Bounds on the charge gap of a C₁₂H₁₂ hydrocarbon with one square in the Pariser–Parr–Pople model

The molecule is C₁₂H₁₂, with the SMILES C=CC=C1C(=C)C(=CC=C)C1=C. Its 12 carbons, numbered in that order, have one π orbital each, and the 12 bonds are 1–2–3–4–5–6, 7–8–9–10, 11–12, 4–11, 5–7 and 7–11. The Hamiltonian is H = −Σ tᵢⱼhᵢⱼ + U Σ nᵢ↑nᵢ↓ + Σ Vᵢⱼ(nᵢ − 1)(nⱼ − 1), where hᵢⱼ = Σσ (c†ᵢσ cⱼσ + h.c.) hops along a bond. The hopping tᵢⱼ is 2.2 eV on 2–3, 4–5, 4–11, 5–7, 7–11 and 8–9, and 2.6 eV on the other bonds, with U = 11.26 eV. The geometry is idealized as flat, with bonds of 1.4 Å, regular rings, radial bonds from the rings and 120° angles in the chains; 1–2–3–4, 2–3–4–5, 11–7–8–9 and 7–8–9–10 are trans. The last sum has each pair of atoms once. At r Å apart, Vᵢⱼ is Ohno's form U/√(1 + (Ur/14.4)²) rounded to 0.01 eV, which at the shortest distances gives 7.59 eV at 1.40 Å, 6.11 eV at 1.98 Å and 5.25 eV at 2.425 Å.

E(N) is the lowest energy of this finite lattice model with N π electrons and any spin. We bound Δ = E(13) + E(11) − 2E(12), the model's ionization energy less its electron affinity.

Bounds are rounded outwards (lower ones down, upper ones up). Differences and percentages come from the printed numbers.

The Hückel levels are ±5.719, ±3.923, ±3.302, ±2.600, ±1.723 and ±0.931 eV, so 12 free electrons close a shell below a gap of 1.862 eV. Atom by atom, the frontier orbitals are (0.33, 0.12, −0.34, −0.22, 0.15, 0.43, −0.22, −0.34, 0.12, 0.33, 0.15, 0.43) at −0.931 eV and (0.33, −0.12, −0.34, 0.22, 0.15, −0.43, 0.22, −0.34, −0.12, 0.33, 0.15, −0.43) at 0.931 eV. The interaction alone is least for occupations such as 111111111110, 111111111111 and 211111111111, with 11, 12 and 13 electrons. The graph is bipartite, so particle–hole symmetry gives E(13) = E(11) + 11.26 eV.

energy | N = 11 | N = 12 | N = 13 | second difference
free electrons | −35.465 | −36.396 | −35.465 | 1.862
least interaction energy | 0 | 0 | 11.26 | 11.26
best determinant found (upper bounds) | −26.426 | −24.178 | −15.166 | 6.764
Lanczos vector (upper bounds) | −28.006 | −26.133 | −16.746 | 7.514

The Lanczos vectors have spins 1/2, 0 and 1/2. To prove Δ > 0, lower bounds on E(11) and E(13) must add up to more than 2×(−26.133) = −52.266 eV. For each N we minimize ⟨H⟩ over moments for which ⟨A†B⟩ is a positive semidefinite matrix and ⟨A†(Σnᵢ − N)⟩ = 0, averaging over the symmetry (1↔10, 2↔9, 3↔8, 4↔7, 5↔11, 6↔12), and verify the dual solution in interval arithmetic. For N = 11 and 13 every multiplet has a member with total Sᶻ = ½, so that is fixed too. Rung 0 draws A and B from 1, cᵢσ, nᵢ, nᵢ↑nᵢ↓, cᵢ↑cᵢ↓ and the spins Sᵢ, and each later rung adds a family, all together with adjoints, spin-rotated images and i ↔ j.

rung | added | most moments | seconds | E(11) ≥ | E(12) ≥ | E(13) ≥ | Δ ≥ | Δ ≤
0 | – | 468 | 0.9 | −37.363 | −36.397 | −26.103 | −11.200 | 28.042
1 | nᵢ↓cᵢ↑ on the 12 atoms | 672 | 1.4 | −32.851 | −30.112 | −21.591 | −2.176 | 15.472
2 | c†ᵢσ cⱼσ′ and cᵢσ cⱼσ′ on the 12 bonds | 1802 | 19 | −29.984 | −27.470 | −18.724 | 3.558 | 10.188
3 | Sᶻᵢcⱼ↑ + S⁻ᵢcⱼ↓ on the 12 bonds | 2494 | 33 | −29.514 | −26.995 | −18.254 | 4.498 | 9.238
4 | nᵢcⱼ↑ on the 12 bonds | 3612 | 80 | −29.041 | −26.670 | −17.781 | 5.444 | 8.588

Rung 2 is the first to prove Δ > 0. By the last, 12 electrons are favoured over both 11 and 13 for every chemical potential between −26.133 + 29.041 = 2.908 and −17.781 + 26.133 = 8.352 eV. From rung 2 on, the interaction provably widens the free gap of 1.862 eV. The last brackets on the three energies are 1.035, 0.537 and 1.035 eV wide, which makes that on Δ 3.144 eV wide, or 42% of the trial states' |Δ|.

Rung 3 gives these bounds when it is told less about the sector.

rung 3 with | E(11) ≥ | E(12) ≥ | E(13) ≥ | Δ ≥ | Δ ≤
no condition on Sᶻ | −29.641 | −26.995 | −18.381 | 4.244 | 9.238
only ⟨Σnᵢ⟩ = N | −29.641 | −26.995 | −18.381 | 4.244 | 9.238

These are some of the last rung's uncertified moments, with the symmetry-averaged trial states' in brackets.

moment | N = 11 | N = 12 | N = 13
⟨n₁⟩ | 0.834 (0.835) | 1.000 (1.000) | 1.166 (1.165)
⟨n₂⟩ | 1.010 (1.034) | 1.000 (1.000) | 0.990 (0.966)
⟨n₃⟩ | 0.861 (0.840) | 1.000 (1.000) | 1.139 (1.160)
⟨n₄⟩ | 0.971 (0.988) | 1.000 (1.000) | 1.029 (1.012)
⟨n₅⟩ | 0.993 (0.993) | 1.000 (1.000) | 1.007 (1.007)
⟨n₆⟩ | 0.832 (0.810) | 1.000 (1.000) | 1.168 (1.190)
Σ⟨nᵢ↑nᵢ↓⟩ | 1.742 (1.869) | 2.108 (2.147) | 2.741 (2.869)